Two strictly correlated electrons in a spherical harmonic dot

In continuous three-dimensional space, two electrons have the angle-averaged density ρ of oscillator orbitals of unit length. By radial nodes and angular momentum, the occupations are 1 in (0, 0) and 1 in (0, 3). Pairs at distance d repel with w = 1/d. V is the least mean repulsion of any plan, a joint distribution of the two positions with density ρ.

Bounds on the repulsion are rounded outwards (lower ones down, upper ones up). Percentages come from the printed numbers, and the most that a wavefunction can save is rounded up.

The distance is at most r₁ + r₂, with equality on opposite sides of the centre. Its mean is therefore at most ∫rρ ≈ 1·1.128 + 1·2.063 = 3.191, and as w is falling and convex, V ≥ w(∫rρ) ≥ 0.313. Placing the second electron at −r₁ gives V ≤ ∫ρ/(4r) ≤ 0.412. Convexity also makes it best to match small radii with large ones, since swapping partners brings two distances closer together whenever one pair has both larger radii. With N(r) the mean number within r, the optimal plan has N(r₁) = t and N(r₂) = 2 − t, for t uniform in (0, 1). The two radii meet at r = 1.59.

To bound its energy, cut t into K equal slices. Since w is convex, a pair's mean repulsion in a slice is at least w at its mean distance (Jensen), and at most the chord of w there, drawn across all distances that the positions' ranges allow (w at the least, if they are unbounded). For K = 5, with the chords from unrounded radii:
t | inner radius | outer radius | mean distance | repulsion ≥ | ≤
0 to 0.2 | 0 to 0.708 | 2.49 to ∞ | 0.513 + 2.78 | 0.303 | 0.403
0.2 to 0.4 | 0.708 to 0.959 | 2.20 to 2.49 | 0.838 + 2.33 | 0.315 | 0.318
0.4 to 0.6 | 0.959 to 1.18 | 1.98 to 2.20 | 1.07 + 2.09 | 0.316 | 0.319
0.6 to 0.8 | 1.18 to 1.39 | 1.78 to 1.98 | 1.28 + 1.88 | 0.316 | 0.318
0.8 to 1 | 1.39 to 1.59 | 1.59 to 1.78 | 1.49 + 1.68 | 0.315 | 0.317

Averaging over the slices, with the last upper bound standing for V in gap/V:
K | V ≥ | V ≤ | gap/V | time
1 | 0.313 | 0.631 | 101% | <0.01 s
2 | 0.313 | 0.402 | 28% | <0.01 s
5 | 0.3130 | 0.3350 | 7.0% | <0.01 s
20 | 0.31344 | 0.31630 | 0.91% | 0.03 s
100 | 0.31346 | 0.31379 | 0.11% | 0.2 s
500 | 0.313467 | 0.313509 | 0.013% | 0.7 s

The dual certificate is the Kantorovich potential u, with u′(r) = w′(r + f), where f is the partner's radius, and u(∞) = 0. Then u(r₁) + u(r₂) − w(d) is greatest on the plan, where it equals 0.608, so V = ∫ρu − 0.608. Uncertified values:
r | N(r) | f | w(r + f) | u(r) | u(f)
0.24 | 0.010 | 3.29 | 0.283 | 0.592 | 0.299
0.42 | 0.050 | 2.91 | 0.300 | 0.576 | 0.332
0.63 | 0.149 | 2.59 | 0.311 | 0.557 | 0.362
0.84 | 0.299 | 2.328 | 0.316 | 0.536 | 0.387
1 | 0.436 | 2.156 | 0.317 | 0.520 | 0.405
1.2 | 0.621 | 1.959 | 0.317 | 0.500 | 0.424
1.3 | 0.716 | 1.86 | 0.316 | 0.490 | 0.434
1.5 | 0.912 | 1.67 | 0.315 | 0.470 | 0.453
1.6 | 1.013 | 1.57 | 0.315 | 0.460 | 0.463
1.9 | 1.321 | 1.26 | 0.316 | 0.430 | 0.494
2.2 | 1.602 | 0.957 | 0.317 | 0.400 | 0.524
2.6 | 1.856 | 0.621 | 0.310 | 0.361 | 0.558

Two independent electrons with this density would repel by half the Hartree energy, 0.5622. Keeping one inside r = 1.59 and one outside, at random angles, gives the outer one's ⟨1/r⟩ = 0.4795, which gains 33% of the possible saving. No wavefunction with this density can save more than 44.3% of the 0.5622.